Thermal correlation of the spin-½ XXZ model on the chain with second neighbours at T = 6

The infinite chain with second neighbours has a site at each integer. Sites that differ by 1 share a bond of type 1, and those that differ by 2 share a bond of type 2. Each site has Pauli matrices X, Y, Z, and H is the sum of XᵢXⱼ + YᵢYⱼ + (1/2) ZᵢZⱼ over bonds of type 1 and −(1/2) XᵢXⱼ − (1/2) YᵢYⱼ − (1/4) ZᵢZⱼ over bonds of type 2. Bound ⟨X₁X₂⟩, where spin 1 is on the site at 0 and spin 2 is on the site at 1, in any equilibrium state at temperature T = 6 that has all of H's symmetries.

Bounds are rounded outwards (lower ones down, upper ones up), unless marked "about". Gaps come from the printed numbers.

In equilibrium no local operator a can lower the free energy, which gives the energy–entropy balance ⟨a†[H,a]⟩/T ≥ ⟨a†a⟩ ln(⟨a†a⟩/⟨aa†⟩). The right side is convex, and so at least its tangent (1 + t)⟨a†a⟩ − c⟨aa†⟩ whenever c ≥ eᵗ.

Let spins 3, 4, 5 and 6 be those at positions −1, 2, −2 and 3. Then [H, X₁] = −2iZ₁Y₂ − 2iZ₁Y₃ + iY₁Z₂ + iY₁Z₃ + iZ₁Y₄ + iZ₁Y₅ − (1/2)iY₁Z₄ − (1/2)iY₁Z₅ and [H, Z₁] = −2iY₁X₂ − 2iY₁X₃ + 2iX₁Y₂ + 2iX₁Y₃ + iY₁X₄ + iY₁X₅ − iX₁Y₄ − iX₁Y₅, and so on. Symmetry, with complex conjugation, reduces the averages needed below to m₁ = ⟨X₁X₂⟩, m₂ = ⟨Z₁Z₂⟩, m₃ = ⟨Z₂Z₃⟩, m₄ = ⟨X₂X₅⟩, m₅ = ⟨Z₂Z₅⟩ and m₆ = ⟨X₂X₃⟩. Each inequality is scaled to whole numbers.

For a lower bound:
a = X₂ + X₁ + iY₁Z₂ + iZ₁Y₂ has ⟨a†a⟩ = 4 + 8m₁ − 4m₂, ⟨aa†⟩ = 4 + 4m₂ and ⟨a†[H,a]⟩ = −4 − 16m₁ − 2m₂ + 8m₃ + 8m₄ − 2m₅, and with t = −1/8, c = 23/26 gives −49 − 754m₁ + 523m₂ + 104m₃ + 104m₄ − 26m₅ ≥ 0.
a = X₂ − X₁ − iY₁Z₂ + iZ₁Y₂ has ⟨a†a⟩ = 4 − 8m₁ − 4m₂, ⟨aa†⟩ = 4 + 4m₂ and ⟨a†[H,a]⟩ = 12 − 48m₁ − 18m₂ + 8m₃ − 8m₄ − 2m₅ + 32m₆, and with t = 1, c = 11/4 gives 15 + 24m₁ + 48m₂ + 4m₃ − 4m₄ − m₅ + 16m₆ ≥ 0.
a = Z₂ − iX₁Y₂ + iY₁X₂ − Z₁ has ⟨a†a⟩ = 4 − 8m₁ − 4m₂, ⟨aa†⟩ = 4 + 8m₁ − 4m₂ and ⟨a†[H,a]⟩ = 16 − 56m₁ − 22m₂ + 8m₃ − 8m₄ − 2m₅ + 32m₆, and with t = 3/2, c = 9/2 gives 32 + 140m₁ − 35m₂ + 4m₃ − 4m₄ − m₅ + 16m₆ ≥ 0.
The positive operator (1 − X₂X₃)(1 − Y₂Y₃) gives 1 − m₃ − 2m₆ ≥ 0.
Added with weights 1, 4, 21, 200, these make 883 + 2282m₁ − 20m₂ + 4m₃ + 4m₄ − 51m₅ ≥ 0. As no m exceeds 1 in size, m₁ ≥ −481/1141, about −0.422.

For an upper bound:
a = Z₂ + iX₁Y₂ − Z₁ has ⟨a†a⟩ = 3 + 4m₁ − 2m₂, ⟨aa†⟩ = 3 − 4m₁ − 2m₂ and ⟨a†[H,a]⟩ = −8 − 28m₁ + 6m₂ + 2m₃ + 4m₄ + 4m₆, and with t = −1/8, c = 23/26 gives −407 − 3652m₁ + 306m₂ + 104m₃ + 208m₄ + 208m₆ ≥ 0.
a = X₂ − X₁ + iY₁Z₂ − iZ₁Y₂ has ⟨a†a⟩ = 4 + 4m₂, ⟨aa†⟩ = 4 − 8m₁ − 4m₂ and ⟨a†[H,a]⟩ = −12 − 16m₁ − 14m₂ + 2m₅ + 16m₆, and with t = −1/4, c = 11/14 gives −39 − 188m₁ − 178m₂ + 7m₅ + 56m₆ ≥ 0.
The positive operator (1 − X₂X₅)(1 − X₁X₅) gives 1 + m₁ − m₄ − m₆ ≥ 0.
The positive operator (1 − X₂X₃)(1 − Y₂Y₃) gives 1 − m₃ − 2m₆ ≥ 0.
Added with weights 3, 5, 549, 127, these make −740 − 11347m₁ + 28m₂ + 185m₃ + 75m₄ + 35m₅ + 101m₆ ≥ 0. As no m exceeds 1 in size, m₁ ≤ −316/11347, about −0.028.

Imposing this for every a on k connected sites, at 12 equally spaced t up to ±1.1, with stationarity and positive density matrices on k + 1 sites, is a semidefinite program. Gaps are relative to the size of a 14-site cluster's uncertified −0.20.
k | shapes of k sites | unknown averages | m₁ ≥ | m₁ ≤ | gap | time
1 | 1 | 4 | −1.000 | 0.504 | 752% | 0.2 s
2 | 2 | 8 | −0.334 | −0.081 | 127% | 0.2 s
3 | 3 | 70 | −0.269 | −0.144 | 63% | 2 s

At k = 3, the range is [−0.670, 0.668] without the balance inequalities, [−0.670, −0.143] with only the negative t, [−0.270, −0.110] with only the positive t, and [−0.280, −0.139] with four t up to ±0.9. Leaving out stationarity changes neither end by as much as 0.001. At other temperatures, with the t spaced to suit, it is [−0.048, −0.040] at T = 24, [−0.110, −0.079] at T = 12, [−0.558, −0.233] at T = 3 and [−0.670, −0.326] at T = 3/2.